Covering a molecule with small reduced density matrices: one N–H σ bond and two lone pairs of the molecule NC=NN

The molecule CH₅N₃ (SMILES NC=NN, with its heavy atoms numbered from the left). Bond lengths in Å: N4–H9 1.02. We keep 6 electrons in 7 localized RHF/6-31G orbitals, and freeze the other 26. Filled in the mean field: 1 = σ(N4–H9), 2 = sp(N3), 3 = sp(N4). Empty: 4 = σ*(N4–H9), 5 = outer sp(N4), 6 = outer sp(N3), 7 = outer sp′(N4). Outer orbitals lie beyond the valence shells.

H = Σ h_pq E_pq + ½ Σ (pq|rs)(E_pq E_rs − δ_qr E_ps), where E_pq = a_p†a_q + b_p†b_q, and a and b annihilate up and down electrons. Our bounds are for this finite model, defined by these rounded integrals, with h_pq = h_qp, (pq|rs) = (qp|rs) = (rs|pq) and all others zero. Repulsion integrals under 15 were replaced by their mean field. All energies are in millihartree.
h11 = −3136, h22 = −2404, h33 = −2778, h44 = −2071, h55 = −1544, h66 = −1097, h77 = −1200, h12 = 41, h13 = −134, h14 = −375, h17 = 230, h23 = 12, h24 = 4, h26 = 275, h34 = −53, h35 = 460, h37 = −48, h45 = 11, h46 = −36, h47 = 157, h56 = −15, h57 = 49, h67 = 69
(11|11) = 761, (11|22) = 263, (11|33) = 528, (11|44) = 678, (11|55) = 478, (11|66) = 248, (11|77) = 502, (22|22) = 762, (22|33) = 294, (22|44) = 257, (22|55) = 269, (22|66) = 630, (22|77) = 280, (33|33) = 703, (33|44) = 498, (33|55) = 602, (33|66) = 275, (33|77) = 444, (44|44) = 664, (44|55) = 456, (44|66) = 242, (44|77) = 466, (55|55) = 557, (55|66) = 254, (55|77) = 414, (66|66) = 571, (66|77) = 266, (77|77) = 412
(13|13) = 40, (14|14) = 172, (15|15) = 15, (17|17) = 62, (26|26) = 138, (34|34) = 28, (35|35) = 138, (37|37) = 20, (45|45) = 20, (47|47) = 61, (57|57) = 34
(11|14) = 51, (11|17) = −120, (11|24) = −23, (11|26) = −24, (11|34) = 27, (11|35) = −116, (11|37) = 15, (11|46) = 38, (11|47) = −72, (11|57) = 19, (11|67) = −36, (22|14) = 39, (22|24) = 43, (22|26) = −174, (22|35) = −28, (22|46) = −27, (22|57) = −18, (22|67) = 33, (33|13) = 40, (33|14) = 136, (33|17) = −55, (33|26) = −26, (33|35) = −171, (33|37) = 18, (33|45) = −15, (33|46) = 23, (33|47) = −78, (33|67) = −33, (44|17) = −114, (44|24) = −23, (44|26) = −24, (44|34) = 21, (44|35) = −116, (44|46) = 34, (44|47) = −48, (44|67) = −32, (55|13) = 31, (55|14) = 112, (55|17) = −49, (55|26) = −21, (55|35) = −131, (55|37) = 18, (55|46) = 21, (55|47) = −72, (55|67) = −30, (66|14) = 36, (66|24) = 32, (66|26) = −114, (66|35) = −24, (66|46) = −21, (66|57) = −17, (66|67) = 31, (77|14) = 55, (77|17) = −48, (77|26) = −19, (77|35) = −64, (77|46) = 18, (77|47) = −47, (77|67) = −25
(13|34) = 26, (13|45) = −23, (13|57) = 27, (14|16) = 16, (14|17) = −31, (14|35) = −78, (14|47) = −87, (17|35) = 49, (17|47) = 30, (24|26) = −16, (34|45) = −16, (34|57) = 18, (35|47) = 52, (37|57) = 16

We want to raise a lower bound on the energy E of the lowest singlet by treating small clusters of orbitals exactly. Which clusters should they be, and how much does it matter that they agree where they overlap? The variational 2-RDM (two-electron reduced density matrix) lower bound, or bootstrap, is a semidefinite program. Its unknowns are the one- and two-body moments (expectation values), and it minimizes ⟨H⟩ under conditions that the true state meets. The moments that it finds, the minimizer, need not be those of any state. They can be taken real, and averaged over spin rotations. We start with the sum rules ⟨N⟩ = 6, ⟨E_pq N⟩ = 6⟨E_pq⟩ and ⟨S²⟩ = 0, and with ⟨O†O⟩ ≥ 0 for every O that removes two electrons (the P condition), adds two (Q) or moves one (G). At each step we try several further conditions, and keep the cheapest that gains at least three quarters as much as the best.

For orbital 1, say, α1 = a1†a1, β1 = b1†b1, α1′ = 1 − α1, n1 = E11, m1 = 2 − n1, and z1 and d1 project on zero and double occupation. A configuration lists the number of electrons in each orbital. The upper bound comes from a truncated configuration-interaction (CI) trial state, here multireference CISD (up to two electrons moved from 2220000, 0222000 or 2200200), at −10196.354. Its main configurations, with their weights rounded down, are 2220000 97.9%, 0222000 0.70%, 2200200 0.37%, 2020020 0.35%, 1211100 0.34%, 1210101 0.09%. We build several such states with the help of full CI, which is affordable here, and pick one with a small error. Full CI also guides the search, by showing how much is left to gain. Numbers are computed in floating point unless they are called proved. Proved bounds are rounded outwards. Unproved energies and gains can be off by 1 in their last digit, as we round them so that they add up. Working uses the printed numbers, an expectation value given without working uses the unrounded moments, and a 0 may be a small number rounded.

Step 1. P, Q and G give −10197.576, which leaves a gap of 1.222. We show a few of the moments, rounded, in units of 10⁻⁴. We mostly pick ones that differ a lot from the trial state's, or that a test below depends on.
moment | meaning | trial state | minimizer
m1m2 | holes in σ(N4–H9) times holes in sp(N3) | 1 | 28
m1m3 | holes in σ(N4–H9) times holes in sp(N4) | 48 | 82
m1n4 | holes in σ(N4–H9) times electrons in σ*(N4–H9) | 328 | 350
m3n4 | holes in sp(N4) times electrons in σ*(N4–H9) | 50 | 85
n4n5 | electrons in σ*(N4–H9) times electrons in outer sp(N4) | 38 | 72
E53² | a pair from sp(N4) to outer sp(N4) | −1224 | −1270
E41E53 | electrons from σ(N4–H9) to σ*(N4–H9) and from sp(N4) to outer sp(N4) | 1176 | 1214
Against the trial state, the minimizer changes the terms of H that move no electrons by +2.18. Among the others, it saves most on moving a pair from sp(N4) to outer sp(N4) (−0.64), then two electrons from σ(N4–H9) and sp(N4) to σ*(N4–H9) and outer sp(N4) (−0.60), then a pair from σ(N4–H9) to σ*(N4–H9) (−0.41).
With K = n4 + n5 + n6 + n7 electrons excited, ⟨K(K − 1)⟩/⟨K⟩ would be 1 for double excitations alone. It is 1.02 in the trial state and 1.40 in the minimizer, whose excitations come in larger bunches.

Erdahl's T1 condition is ⟨O†O + OO†⟩ ≥ 0 for any sum O of products of three annihilators. The three-body terms cancel. T2 is like T1, but for products of a creator followed by two annihilators. The negative eigenvalues of the whole T1 matrix, over spin orbitals, add up to −238 in those units, with most weight on products of the orbitals 134 (12%), 145 (7%), 114 (6%) and 345 (6%). Those of T2 add up to −1146, led by 5†14 (6%), 1†35 (5%), 3†14 (5%) and 4†35 (4%).

To find the numbered tests, we scan thousands of simple inequalities at the minimizer, and pick a few that it breaks, favouring short ones with a large estimated gain.

(1) This tests the amplitude for moving two electrons from σ(N4–H9) and σ*(N4–H9) to sp(N4) and outer sp(N4) with the T2 operators u = a5†a1a4 and v = b4†b3a4, writing (u,v) for ⟨u†v + vu†⟩.
(u,u) = ⟨α1α4α5′ + α1′α4′α5⟩ = ⟨α4 − α1′α4 + α1′α5 − α4α5⟩ = 98 − 96 + 17 − 17 = 2
(v,v) = ⟨β3α4β4′ + β3′α4′β4⟩ = ⟨α4 − β3′α4 + β3′β4 − α4β4⟩ = 98 − 22 + 20 − 80 = 16
(u,v) = ⟨a5†b3†b4a1⟩ = 13
For O = 2u − v, (O,O) = 4(2) + 16 − 4(13) = −28, which is impossible. The trial state gives 21.7.

We can ask that a few orbitals have a positive reduced density matrix, with only the electron numbers and spins that the other orbitals can complete. Its higher moments are new unknowns, shared with any other condition on those orbitals.
A condition's cost is its number of Lagrange multipliers: one for an equation or inequality, and r(r + 1)/2 for each spin block with r rows, which makes 3724 for P, Q and G. Its least eigenvalue is that of its matrix at the current minimizer, in the moments' units, with a row for each distinct product of operators. Its gain is the rise in the bound when we add it and solve again. A density matrix has a row for each allowed state. Higher moments are chosen to make the least eigenvalue as large as possible, even where kept conditions share them.
We rank the small sets of orbitals by an estimate of their gain, and try the leading ones and a few others. Once we have kept two sets of four orbitals, we rank only sets of three, and try a set of four only if a test points to it or it was a runner-up in the last step.
condition | cost | least eigenvalue | gain
density matrix of {1,3,5} | 105 | −0.45 | 0.124
density matrix of {1,4,5} | 105 | −0.55 | 0.057
density matrix of {1,4,7} | 105 | −0.29 | 0.130
density matrix of {3,4,5} | 105 | −0.34 | 0.113
density matrix of {1,3,4,5} | 902 | −0.36 | 0.384
density matrix of {1,3,4,7} | 902 | −0.16 | 0.342
We keep the density matrix of {1,3,4,5}, and the gap falls to 0.838.

T2′ extends T2 by letting each of its two squares add its own single annihilators, on any of the same orbitals, to O. Braces limit O to some orbitals. Doublet or quartet limits O to that spin. An independent density matrix keeps its higher moments to itself, which matters only if it has two or more orbitals in common with another. Three-positivity is ⟨O†O⟩ ≥ 0 for every O with terms of degree one and three, with the three-body moments as new unknowns.
How much of that density matrix was needed? Each of these follows from it, and is tried in its place.
condition | cost | least eigenvalue | gain | part of its gain
T1 on {1,3,4,5} | 220 | −8.9 | 0.116 | 30%
quartet T2 on {1,3,4,5} | 300 | −9.6 | 0.237 | 62%
density matrices of {1,3,4}, {1,3,5}, {1,4,5} and {3,4,5} | 420 | −0.68 | 0.235 | 61%
independent density matrices of {1,3,4}, {1,3,5}, {1,4,5} and {3,4,5} | 420 | – | 0.206 | 54%
T2′ on {1,3,4,5} | 2928 | −20 | 0.278 | 72%
T1 on {1,3,4,5} plus T2′ on {1,3,4,5} | 3148 | – | 0.278 | 72%
three-positivity on {1,3,4,5} | 5732 | −14 | 0.362 | 94%

Step 2. The unit is now 10⁻⁵.
moment | meaning | trial state | minimizer
d6 | outer sp(N3) doubly occupied | 361 | 372
z2 | sp(N3) empty | 378 | 392
m1m2 | holes in σ(N4–H9) times holes in sp(N3) | 12 | 280
m1n6 | holes in σ(N4–H9) times electrons in outer sp(N3) | 26 | 245
E41E53 | electrons from σ(N4–H9) to σ*(N4–H9) and from sp(N4) to outer sp(N4) | 11760 | 12115
⟨K(K − 1)⟩/⟨K⟩ is 1.25, against 1.02 in the trial state.

(2) X = β2′ + α4 + α6 − α2′ − β6 takes integer values, so X(X − 1) ≥ 0.
⟨½X(X − 1)⟩ = ⟨α2′ + β6 − α2′β2′ − α2′α4 + β2′α4 − α2′α6 + β2′α6 + α2′β6 − β2′β6 + α4α6 − α4β6 − α6β6⟩ = 398 + 384 − 392 − 68 + 57 − 382 + 382 + 382 − 382 + 42 − 62 − 372 = −13, which is impossible. The trial state gives 0.6.

condition | cost | least eigenvalue | gain if independent | gain
density matrix of {1,4,7} | 105 | −2.4 | 0.072 | 0.110
density matrix of {2,4,6} | 105 | −2.2 | – | 0.083
density matrix of {4,5,7} | 105 | −1.9 | 0.036 | 0.047
density matrix of {4,6,7} | 105 | −4.2 | – | 0.108
density matrix of {1,2,4,6} | 902 | −1.3 | 0.228 | 0.259
density matrix of {1,3,4,7} | 902 | −0.68 | 0.177 | 0.232
We keep the density matrix of {1,2,4,6}, and the gap falls to 0.579.

Step 3. The unit is now 10⁻⁴.
moment | meaning | trial state | minimizer
d7 | outer sp′(N4) doubly occupied | 3 | 5
m2m3 | holes in sp(N3) times holes in sp(N4) | 1 | 12
m2n7 | holes in sp(N3) times electrons in outer sp′(N4) | 0 | 7
E74m1 | an electron from σ*(N4–H9) to outer sp′(N4), times holes in σ(N4–H9) | −52 | −56
E41E53 | electrons from σ(N4–H9) to σ*(N4–H9) and from sp(N4) to outer sp(N4) | 1176 | 1202

The negative eigenvalues of T1 add up to −74, led by 256 (12%), 127 (12%), 137 (9%) and 126 (7%). Those of T2 add up to −344, led by 5†17 (4%), 3†26 (3%), 4†27 (2%) and 5†37 (2%).

(3) This tests the amplitude for moving an electron from σ*(N4–H9) to outer sp′(N4) with the T2 operators u = b7†a1a7 and v = b4†a1a7.
(u,u) = ⟨α1α7β7′ + α1′α7′β7⟩ = ⟨α7 − α1′α7 + α1′β7 − α7β7⟩ = 10 − 9 + 4 − 5 = 0
(v,v) = ⟨α1β4′α7 + α1′β4α7′⟩ = ⟨α7 + α1′β4 − α1′α7 − β4α7⟩ = 10 + 75 − 9 − 1 = 75
(u,v) = ⟨b7†b4α1′ − b7†b4α7⟩ = −9 − (−1) = −8
For O = 9u + v, (O,O) = 81(0) + 75 + 18(−8) = −69, which is impossible. The trial state gives 14.9.

condition | cost | least eigenvalue | gain if independent | gain
density matrix of {1,4,7} | 105 | −0.10 | 0.042 | 0.061
density matrix of {2,6,7} | 105 | −0.06 | 0.009 | 0.010
density matrix of {3,5,7} | 105 | −0.06 | 0.014 | 0.014
density matrix of {4,6,7} | 105 | −0.15 | 0.020 | 0.022
We keep the density matrix of {1,4,7}, and the gap falls to 0.518.

Step 4.
moment | meaning | trial state | minimizer
m2m3 | holes in sp(N3) times holes in sp(N4) | 1 | 11
m2n7 | holes in sp(N3) times electrons in outer sp′(N4) | 0 | 7
m3n6 | holes in sp(N4) times electrons in outer sp(N3) | 1 | 8
E41E53 | electrons from σ(N4–H9) to σ*(N4–H9) and from sp(N4) to outer sp(N4) | 1176 | 1201
E51E73 | electrons from σ(N4–H9) to outer sp(N4) and from sp(N4) to outer sp′(N4) | 275 | 249
Against the trial state, the minimizer changes the terms of H that move no electrons by +1.30. Among the others, it saves most on moving two electrons from σ(N4–H9) and sp(N4) to σ*(N4–H9) and outer sp(N4) (−0.39), then two electrons from σ(N4–H9) and sp(N4) to outer sp(N4) and outer sp′(N4) (−0.23), then a pair from sp(N4) to outer sp(N4) (−0.21).

condition | cost | least eigenvalue | gain if independent | gain
density matrix of {1,3,7} | 105 | −0.03 | 0.026 | 0.030
density matrix of {1,6,7} | 105 | −0.05 | 0.002 | 0.007
density matrix of {3,5,7} | 105 | −0.06 | 0.008 | 0.008
density matrix of {4,6,7} | 105 | −0.12 | 0.012 | 0.014
We keep the density matrix of {1,3,7}, and the gap falls to 0.488.

In one more step we solve with 4 conditions, but the one that we would keep narrows the gap by only 2%. We stop without it.

These four additions cost 2014. Leaving out each addition in turn would lose 0.469, 0.219, 0.036 and 0.030. For comparison, P, Q and G would leave 0.614 with the density matrices of all triples at a cost of 3675, or 0.453 with all of T1 at a cost of 6958, or 0.120 with all of T2′ at a cost of 74781.

For the conditions that we kept, the Lagrange multipliers write H as a constant plus terms with nonnegative expectation values (a sum-of-squares certificate, too long to print). Rounding them and the trial state, checking in exact arithmetic and rounding the result outwards proves −10196.843 ≤ E ≤ −10196.354.
Evaluating the certificate in the trial state shows where the remaining gap is, rounded so as to add up: 0.036 in P, 0.056 in Q, 0.304 in G, 0.041 in the density matrix of {1,3,4,5}, 0.029 in the density matrix of {1,2,4,6}, 0.013 in the density matrix of {1,4,7} and 0.009 in the density matrix of {1,3,7}. Full CI gives −10196.455, so 0.101 of the gap is the trial state's own error.